CH₃ torsion in 3-fluoro-2-methylpropene: the A–E splitting

The CH₃ group of 3-fluoro-2-methylpropene (SMILES C=C(C)CF), with the dihedral C(also bonded to H and H)–C–C–F near 0°, turns about its C–C bond. In cm⁻¹, on 2π-periodic functions,

H = −5.56 d²/dφ² + V, V = 585(1 − cos 3φ)/2 − 30(1 − cos 6φ)/2.

V was fitted to MP2/def2-TZVP energies along a relaxed scan, and F = 5.56 comes from the reduced moment of inertia; the rounded numbers define H.

H mixes the waves exp(imφ) only within a class of m modulo 3. Let E_A and E_E be the lowest levels for m ≡ 0 and m ≡ 1, and bound δ = E_E − E_A. All claims are about this model, not about experiment.

Bounds, including derived ones, are rounded outwards (lower ones down, upper ones up). Widths, ratios and the difference of two Ritz values come from the printed numbers.

With c = cos 3φ, V = 262.5 − 292.5c + 30c² ≥ 0. The positive function exp(bc) has local energy Hψ/ψ = V + 50.04(bc − b²(1 − c²)). At b = 1.43 that is 160.1732 − 220.9428c + 132.3268c², least at c = 0.835, so by Barta's inequality both levels are at least 67.94.

In plane waves the diagonal is 5.56m² + 277.5, and m is coupled to m ± 3 by −146.25 and to m ± 6 by 7.5. For E_E keep the 5 waves m = −5, −2, 1, 4, 7, whose diagonal entries are 416.5, 299.74, 283.06, 366.46, 549.94. The lowest eigenvector of this block is about (0.237, 0.584, 0.670, 0.378, 0.106), and gives E_E ≤ 77.24.

Since V ≥ 0 and E_E ≤ 77.3, on the omitted waves H − E_E is at least the diagonal matrix 5.56m² − 77.3, which is 278.54 at m = −8, 478.7 at m = 10, 595.46 at m = −11 and 862.34 at m = 13, and larger beyond. Eliminating them (a Schur complement) therefore takes at most Σₘ H_am H_mb/(5.56m² − 77.3) from the block, as a matrix in a and b. The corners lose 146.25²/278.54 + 7.5²/595.46 = 76.884 at m = −5 and 146.25²/478.7 + 7.5²/862.34 = 44.747 at m = 7; the off-diagonal entries beside them lose −3.94 and −2.29, and the diagonal loses 0.202 at m = −2 and 0.118 at m = 4. With 72.62 subtracted from its diagonal, the lowered block has the positive pivots 267.0, 151.1, 76.27, 39.36, 0.64. So E_E ≥ 72.62.

Keeping more waves of least |m| in each class gives:

waves | E_A | E_E | δ | width/final δ | time
1 | ≤ 277.5 | ≤ 283.1 | no bound | – | 2 ms
3 | [−5, 98] | [−288, 101] | [−386, 106] | 230000 | 8 ms
5 | [73.94, 76.50] | [72.62, 77.24] | [−3.9, 3.3] | 3400 | 20 ms
7 | [75.092, 75.131] | [75.075, 75.167] | [−0.06, 0.08] | 67 | 30 ms
9 | [75.10308, 75.10323] | [75.10508, 75.10566] | [0.00185, 0.00258] | 0.35 | 50 ms
11 | [75.103110290, 75.103110294] | [75.10520986, 75.10521022] | [0.00209956, 0.00209993] | 0.00018 | 80 ms
13 | [75.103110290, 75.103110293] | [75.105209920, 75.105209924] | [0.002099627, 0.002099634] | 3.3×10⁻⁶ | 100 ms

With 1 wave the omitted floor, 50.04 at |m| = 3, is not above the rounded upper bound 277.5, so E_A has no Schur bound. Barta's bound misses E_A by 7.2, or 3400 times δ, and the Schur bound overtakes it with 5 waves. The two levels' brackets separate with 9 waves. The difference of two Ritz values is no bound: with 7 waves it is 0.036. For 3-fluoro-2-methylpropene the splitting is 62.945 to 62.946 MHz, 0.000378 of the free rotor's value 5.56 cm⁻¹.

Changing one thing at a time:

change | waves | E_A | δ | lower end/0.002099627
CD₃ (F = 2.91) | 15 | [54.630, 54.631] | [1.158×10⁻⁵, 1.159×10⁻⁵] | 0.00552
CT₃ (F = 2.03) | 17 | [45.723, 45.724] | [2.902×10⁻⁷, 2.903×10⁻⁷] | 0.000138
cos 6φ term dropped | 15 | [82.289, 82.290] | [0.00162381, 0.00162382] | 0.773
coefficient 585 lowered to 500 | 11 | [68.168, 68.169] | [0.005239, 0.005241] | 2.50
coefficient 585 raised to 670 | 13 | [81.501, 81.502] | [0.0008890, 0.0008891] | 0.423

Without the term in cos 6φ H is Mathieu's operator with q = 585/50.04 ≈ 11.6906. The deep-well formula 300.24·√(2/π)·q^(3/4)·exp(−4√q) gives 0.001740, which is 1.07 times the certified 0.00162381.

Gaps and ratios use the printed bounds unless stated. Intermediate decimals and uncertified values are each rounded from full precision. The final splitting is the row with 13 waves.